A ladder of bounds on the lowest ¹A′, ³A′ and ³A″ levels of BeHeH⁵⁺ (isosceles triangle with apex angle 90°, R = 1 bohr)

Two electrons move in the continuum around fixed nuclei: Be and H are each a distance R from He, at an angle of 90°, where R = 1. In atomic units Ĥ = h₁ + h₂ + 1/r₁₂, with h = −∇²/2 − 4/r_Be − 2/r_He − 1/r_H. Energies omit the nuclear repulsion, 2/1 + 8/1 + 4/1.4142 ≈ 12.828. The point group is Cs, with Be at (0.45, 0, 0), He at (−0.50, −0.32, 0) and H at (−0.81, 0.63, 0). In each of the sectors ¹A′ (totally symmetric), ³A′ and ³A″ (transforming like z), the levels are E₀ ≤ E₁ ≤ …, with each multiplet counted once. Enclose E₀.

Bounds are rounded outwards (lower ones and ρ down, upper ones up). Percentage gaps come from the printed numbers.

The simplest bound unites the centres. With the hydrogen-like g_A = −∇²/2 − 7/r_A, h = (4/7)g_Be + (2/7)g_He + (1/7)g_H, so dropping the repulsion and filling each g's shells gives at least −49 for singlets (1s²) and −30.625 for triplets (1s 2s). The states of h below −1.82 are counted by the eigenvalues above 1 of its Birman–Schwinger kernel. Expanding that in 1518 Sturmians, with a bound on the rest, shows that eigenvalue number 15 is at most 0.966, so there are only 14: 10×a′ + 4×a″. Gaussian orbitals |i⟩ approximate those, and 6×a′ + 3×a″ more allow for correlation. Bounds on their residuals prove h ≥ Σ eᵢ|i⟩⟨i| − 1.82(1 − P), where P projects on all 23. These are the main ones used below, with their radius about the centre of charge, their mean inverse distance from each kind of centre (which shows where they sit) and their e:

orbital | √⟨r²⟩ | ⟨1/r_Be⟩ | ⟨1/r_He⟩ | ⟨1/r_H⟩ | e
1a′ | 0.597 | 3.93 | 1.08 | 0.73 | −10.779
2a′ | 0.843 | 1.26 | 2.27 | 1.09 | −6.398
3a′ | 1.11 | 1.06 | 1.02 | 1.12 | −4.557
1a″ | 1.12 | 1.13 | 0.93 | 0.72 | −4.293
4a′ | 1.5 | 1.10 | 0.68 | 0.55 | −3.693
5a′ | 1.5 | 0.88 | 0.83 | 1.10 | −3.086
2a″ | 1.7 | 0.74 | 0.75 | 0.68 | −2.676
3a″ | 1.8 | 0.64 | 0.63 | 0.60 | −2.427
4a″ | 2.4 | 0.58 | 0.52 | 0.44 | −2.151

¹A′ has 16·17/2 (a′⊗a′) + 7·8/2 (a″⊗a″) = 164 configurations. ³A′ has 16·15/2 (a′⊗a′) + 7·6/2 (a″⊗a″) = 141 configurations. ³A″ has 16·7 (a′⊗a″) = 112 configurations. Without repulsion a configuration has its bare energy, the sum of its e. A state with an electron outside P is only known to lie above −10.779 − 1.82 = −12.599, a ceiling on every bound from these orbitals. Bazley's projection restores part of the repulsion: by Cauchy–Schwarz, 1/r₁₂ is at least the operator that is (Q r₁₂ Q)⁻¹ on a set Q of configurations and 0 elsewhere, so that replacement lowers every level.

Alone in Q, a configuration is lifted by 1/⟨r₁₂⟩, which is less than its true ⟨1/r₁₂⟩, while the others stay at their bare energies. The lowest few are:

sector | configuration | bare | ⟨r₁₂⟩ | bare + 1/⟨r₁₂⟩ | ⟨1/r₁₂⟩
¹A′ | (1a′)² | −10.779 − 10.779 = −21.558 | 0.5611 | −19.78 | 2.45
¹A′ | 1a′ 2a′ | −10.779 − 6.398 = −17.177 | 1.039 | −16.21 | 1.30
¹A′ | 1a′ 3a′ | −10.779 − 4.557 = −15.336 | 1.151 | −14.47 | 1.12
¹A′ | 1a′ 4a′ | −10.779 − 3.693 = −14.472 | 1.316 | −13.71 | 1.06
³A′ | 1a′ 2a′ | −10.779 − 6.398 = −17.177 | 1.146 | −16.30 | 0.994
³A′ | 1a′ 3a′ | −10.779 − 4.557 = −15.336 | 1.225 | −14.52 | 0.963
³A′ | 1a′ 4a′ | −10.779 − 3.693 = −14.472 | 1.356 | −13.73 | 0.879
³A′ | 1a′ 5a′ | −10.779 − 3.086 = −13.865 | 1.651 | −13.26 | 0.752
³A″ | 1a′ 1a″ | −10.779 − 4.293 = −15.072 | 1.175 | −14.22 | 1.01
³A″ | 1a′ 2a″ | −10.779 − 2.676 = −13.455 | 1.698 | −12.87 | 0.710
³A″ | 1a′ 3a″ | −10.779 − 2.427 = −13.206 | 1.818 | −12.66 | 0.636
³A″ | 1a′ 4a″ | −10.779 − 2.151 = −12.930 | 2.280 | −12.49 | 0.548

With Q made of all configurations of the lowest orbitals (15 s in all), each sector's first two levels are bounded as follows:

orbitals | size of Q in ¹A′ | E₀ ≥ | E₁ ≥ | size of Q in ³A′ | E₀ ≥ | E₁ ≥ | size of Q in ³A″ | E₀ ≥ | E₁ ≥
1 | 1 | −19.776 | −17.177 | 0 | −17.177 | −15.336 | 0 | −15.072 | −13.455
2 | 3 | −19.729 | −16.158 | 1 | −16.305 | −15.336 | 0 | −15.072 | −13.455
3 | 6 | −19.726 | −16.155 | 3 | −16.304 | −14.518 | 0 | −15.072 | −13.455
4 | 7 | −19.722 | −16.154 | 3 | −16.304 | −14.518 | 3 | −14.220 | −13.455
6 | 16 | −19.677 | −16.124 | 10 | −16.282 | −14.505 | 5 | −14.213 | −13.455
9 | 31 | −19.670 | −16.104 | 22 | −16.270 | −14.499 | 14 | −14.202 | −13.206
14 | 65 | −19.659 | −16.101 | 51 | −16.267 | −14.477 | 40 | −14.179 | −12.848
18 | 106 | −19.611 | −16.037 | 88 | −16.236 | −14.471 | 65 | −14.172 | −12.809
23 | 164 | −19.477 | −16.003 | 141 | −16.222 | −14.435 | 112 | −14.128 | −12.803

For a normalized ψ of K symmetrized correlated Gaussians, λ = ⟨Ĥ⟩ is an upper bound and r = (Ĥ − λ)ψ is the residual. If λ < ρ ≤ E₁, then (Ĥ − E₀)(Ĥ − ρ) ≥ 0, which gives Temple's E₀ ≥ λ − ‖r‖²/(ρ − λ). Even with half its kinetic energy, h is certified to stay above −20. So with T the electrons' kinetic energy and any s > 0, Ĥ + c ≥ (T + s)/2 for c = 40 + s/2. Dividing the product by Ĥ + c discounts the residual's short wavelengths, and gives the weighted bound E₀ ≥ λ − μ(ρ + c)/(ρ − λ) for a certified μ ≥ 2⟨r|(T + s)⁻¹|r⟩. Both norms are rounded up far enough to cover the rounding of λ.

¹A′ has ρ = −16.003, s = 10 and c = 45:

K | λ | ‖r‖² | μ | Temple's bound | weighted bound | seconds
4 | −19.106 | 83.0 | 0.320 | −45.9 | −22.097 | 0.2
8 | −19.238 | 41.5 | 0.0744 | −32.1 | −19.905 | 0.4
16 | −19.267 | 28.3 | 0.0176 | −27.94 | −19.424 | 0.9
32 | −19.2740 | 12.1 | 0.00239 | −22.98 | −19.2952 | 1.9
64 | −19.27485 | 5.32 | 0.000281 | −20.91 | −19.27735 | 4.6
128 | −19.274953 | 1.80 | 2.55×10⁻⁵ | −19.826 | −19.275179 | 14
256 | −19.2749616 | 1.05 | 4.14×10⁻⁶ | −19.596 | −19.2749983 | 47

In the last row ρ − λ = 3.2719616, so the weighted bound subtracts 4.14×10⁻⁶·28.997/3.2719616 ≤ 0.0000367.

³A′ has ρ = −14.435, s = 10 and c = 45:

K | λ | ‖r‖² | μ | Temple's bound | weighted bound | seconds
4 | −16.007 | 60.6 | 0.277 | −54.6 | −21.393 | 0.2
8 | −16.130 | 40.1 | 0.107 | −39.8 | −18.060 | 0.4
16 | −16.182 | 25.2 | 0.0326 | −30.7 | −16.753 | 0.9
32 | −16.197 | 10.5 | 0.00611 | −22.16 | −16.303 | 1.9
64 | −16.2003 | 5.59 | 0.000822 | −19.37 | −16.2146 | 4.6
128 | −16.20062 | 2.12 | 9.40×10⁻⁵ | −17.41 | −16.20225 | 13
256 | −16.200660 | 1.08 | 1.28×10⁻⁵ | −16.813 | −16.200882 | 47

In the last row ρ − λ = 1.765660, so the weighted bound subtracts 1.28×10⁻⁵·30.565/1.765660 ≤ 0.000222.

³A″ has ρ = −12.803, s = 10 and c = 45:

K | λ | ‖r‖² | μ | Temple's bound | weighted bound | seconds
4 | −13.988 | 50.4 | 0.185 | −56.6 | −19.015 | 0.3
8 | −14.075 | 31.4 | 0.0567 | −38.8 | −15.511 | 0.7
16 | −14.101 | 17.1 | 0.0135 | −27.3 | −14.436 | 1.5
32 | −14.1072 | 8.45 | 0.00277 | −20.59 | −14.1756 | 3.3
64 | −14.1082 | 3.61 | 0.000626 | −16.88 | −14.1237 | 7.7
128 | −14.10849 | 2.54 | 0.000140 | −16.06 | −14.11195 | 22
256 | −14.108536 | 0.966 | 3.79×10⁻⁵ | −14.849 | −14.109471 | 69

In the last row ρ − λ = 1.305536, so the weighted bound subtracts 3.79×10⁻⁵·32.197/1.305536 ≤ 0.000935.

Here are the lower bounds together. In brackets is each one's gap to the best upper bound, relative to the ionization energy (the ion's ground energy, from a separate trial function, less this level's upper bound: −10.775 + 19.274 = 8.499 for ¹A′, −10.775 + 16.200 = 5.425 for ³A′, −10.775 + 14.108 = 3.333 for ³A″).

method | ¹A′ | ³A′ | ³A″
united centres | −49 (350%) | −30.625 (266%) | −30.625 (496%)
bare | −21.558 (27%) | −17.177 (18%) | −15.072 (29%)
Bazley, one configuration | −19.776 (5.9%) | −16.305 (1.9%) | −14.221 (3.4%)
Bazley, 23 orbitals | −19.477 (2.4%) | −16.222 (0.39%) | −14.128 (0.58%)
Temple | −19.596 (3.8%) | −16.813 (11%) | −14.849 (22%)
weighted | −19.2749983 (0.00043%) | −16.200882 (0.0041%) | −14.109471 (0.028%)
E₀ ∈ | [−19.2749983, −19.2749616] | [−16.200882, −16.200660] | [−14.109471, −14.108536]

³A′ − ¹A′ is in [3.0740796, 3.0743383], and the first row whose bound on ³A′ proves that order is "bare". ³A″ − ¹A′ is in [5.1654906, 5.1664623], and the first row whose bound on ³A″ proves that order is "bare". Adding at least 12.828 for the centres puts ¹A′ above −6.447, at least 7.150 above separated ground-state Be²⁺ + He²⁺ + H⁺ (at most −(4 − 5/16)² ≤ −13.597, by a screened 1s² trial function). Adding at least 12.828 for the centres puts ³A′ above −3.373, at least 6.627 above separated ground-state Be³⁺ + He⁺ + H⁺ (−8 − 2 = −10). The lowest triplet is ³A′, as the same methods give ³A″ ≥ −14.109471. The last trial functions have these means, which are not bounds (Σ runs over the electrons, and equivalent centres are averaged):

state | kinetic energy | r₁₂ | 1/r₁₂ | Σ1/r_Be | Σ1/r_He | Σ1/r_H
¹A′ | 13.201 | 0.647 | 2.105 | 7.149 | 2.247 | 1.490
³A′ | 11.712 | 1.20 | 0.946 | 5.106 | 3.298 | 1.838
³A″ | 9.936 | 1.30 | 0.909 | 4.888 | 1.978 | 1.444